Bound states of a network with nine attractive vertices and four leads

The wires are AC, BD, BI, CF, EG, FI, GH, GJ of length 1; AB, DE of length 2. Half-infinite leads start at C, G, H and I. A continuous ψ has the energy ∫ψ′² + Σαψ(vertex)², with α = −2 at A, B, C, D, E, F, G, H and I; α = 0 at J. Count the levels λ = −κ² below the continuum, and bound them.

Bounds on λ and κ are rounded outwards (lower ones down, upper ones up), and for the supersolution κ coth κℓ is rounded down and κ/sinh κℓ up. Percentages and factors come from the printed bounds, and are rounded up.

For given vertex values, named after the vertices, the least energy is approached with ψ linear on the wires and nearly constant on the leads:

−A²/2 + B²/2 − D²/2 − E²/2 + G² − H² + J² − AB − 2AC − 2BD − 2BI − 2CF − DE − 2EG − 2FI − 2GH − 2GJ
= −(H + G)² + (J − G)² + (G − E)² − (3/2)(E + D/3)² − (1/3)(D + 3B)² − (1/2)(A + B + 2C)² + 4(B + C/4 − I/4)² + (7/4)(C − 4F/7 + I/7)² − (4/7)(F + 3I/2)² + I².

With five negative squares, there are exactly five negative levels.

Cutting every wire at its midpoint lowers all levels, and forcing ψ = 0 at a vertex's neighbours raises the lowest. Either way, each attractive vertex is left at the centre of a star, whose κ solves one equation.

vertex | cut star | pinned star
A, D, E | κ[tanh(κ/2) + tanh(κ)] = 2, κ ≤ 1.362 | κ[coth(κ) + coth(2κ)] = 2, κ ≥ 0.742
B | κ[2 tanh(κ/2) + tanh(κ)] = 2, κ ≤ 1.107 | unbound: Σ1/ℓ = 5/2 ≥ 2
C, I | κ[1 + 2 tanh(κ/2)] = 2, κ ≤ 1.028 | unbound: Σ1/ℓ = 2 ≥ 2
F | κ[2 tanh(κ/2)] = 2, κ ≤ 1.544 | unbound: Σ1/ℓ = 2 ≥ 2
G | κ[1 + 3 tanh(κ/2)] = 2, κ ≤ 0.889 | unbound: Σ1/ℓ = 3 ≥ 2
H | κ[1 + tanh(κ/2)] = 2, κ ≤ 1.279 | κ[1 + coth(κ)] = 2, κ ≥ 0.796

So −2.39 ≤ λ₁ ≤ −0.633.

For given vertex values, the least energy plus κ²∫ψ² is a quadratic form. Its matrix Q has the diagonal α + κ×(leads) + Σκ coth κℓ and the off-diagonals −κ/sinh κℓ. At κ = 1.25, (κ coth κℓ, κ/sinh κℓ) is (1.473, 0.781) for ℓ = 1; (1.266, 0.207) for ℓ = 2. Rounded down and applied to (42, 25, 33, 31, 14, 50, 5, 6, 27, 3), Q gives

A: 0.739×42 − 0.207×25 − 0.781×33 = 0.09
B: 2.212×25 − 0.207×42 − 0.781×(31 + 27) = 1.308
C: 2.196×33 − 0.781×(42 + 50) = 0.616
D: 0.739×31 − 0.781×25 − 0.207×14 = 0.486
E: 0.739×14 − 0.207×31 − 0.781×5 = 0.024
F: 0.946×50 − 0.781×(33 + 27) = 0.44
G: 3.669×5 − 0.781×(14 + 6 + 3) = 0.382
H: 0.723×6 − 0.781×5 = 0.433
I: 2.196×27 − 0.781×(25 + 50) = 0.717
J: 1.473×3 − 0.781×5 = 0.514

Such a positive vector with no negative row (a supersolution) makes Q positive semidefinite, so λ₁ ≥ −1.5625. In general Q has one negative pivot for each level below −κ². Take the pivots from A to J.

At κ = 1.243 they are 0.729, 2.14, 1.32, 0.438, 0.630, 0.467, 2.68, 0.483, 0.020, 0.667, and at 1.242 the negative one is I's −0.0048, so −1.5451 ≤ λ₁ ≤ −1.5425.
At κ = 1.143 they are 0.569, 1.87, 0.729, 0.188, 0.276, −0.387, 1.87, 0.193, 5.06, 0.028, and at 1.142 the negative ones are F's −0.42 and J's −0.049, so −1.3065 ≤ λ₂ ≤ −1.3041.
At κ = 1.018 they are 0.377, 1.51, −0.478, 0.145, −0.128, 9.57, 2.77, 0.084, 1.22, 0.0075, and at 1.017 the negative ones are C's −0.49, E's −0.15 and J's −0.076, so −1.0364 ≤ λ₃ ≤ −1.0342.
At κ = 0.845 they are 0.132, 0.570, −13.0, −0.370, 0.413, 0.562, 0.271, −2.85, 0.0037, 1.07, and at 0.844 the negative ones are C's −13, D's −0.37, H's −3.1 and I's −0.0060, so −0.7141 ≤ λ₄ ≤ −0.7123.
At κ = 0.715 they are −0.033, 5.09, 6.69, −0.690, 0.158, 0.184, −6.31, 0.014, −2.26, 0.220, and at 0.714 the negative ones are A's −0.034, D's −0.69, G's −6.5, I's −2.6 and J's −0.10, so −0.5113 ≤ λ₅ ≤ −0.5097.

Against those upper bounds, κ² of the deepest cut stars overstates the binding energies by at most 55%, 43%, 80%, a factor of 2.7 and a factor of 3.3, and the supersolution, with κ set just above the numerical ground state's, overstates the first by at most 1.3%.

With R the inverse of the zero-energy form's matrix, changing one α by −1/Rᵥᵥ makes that form singular, and a level passes through zero.

vertex | α | Rᵥᵥ | the count becomes
A | −2 | 1/2 | 6 for α < −4
B | −2 | 1/2 | 6 for α < −4
C | −2 | 1 | 6 for α < −3
D | −2 | 3/2 | 6 for α < −8/3
E | −2 | −1/2 | 4 for α ≥ 0
F | −2 | 1/2 | 6 for α < −4
G | −2 | 1/2 | 6 for α < −4
H | −2 | −1/2 | 4 for α ≥ 0
I | −2 | 1 | 6 for α < −3
J | 0 | 3/2 | 6 for α < −2/3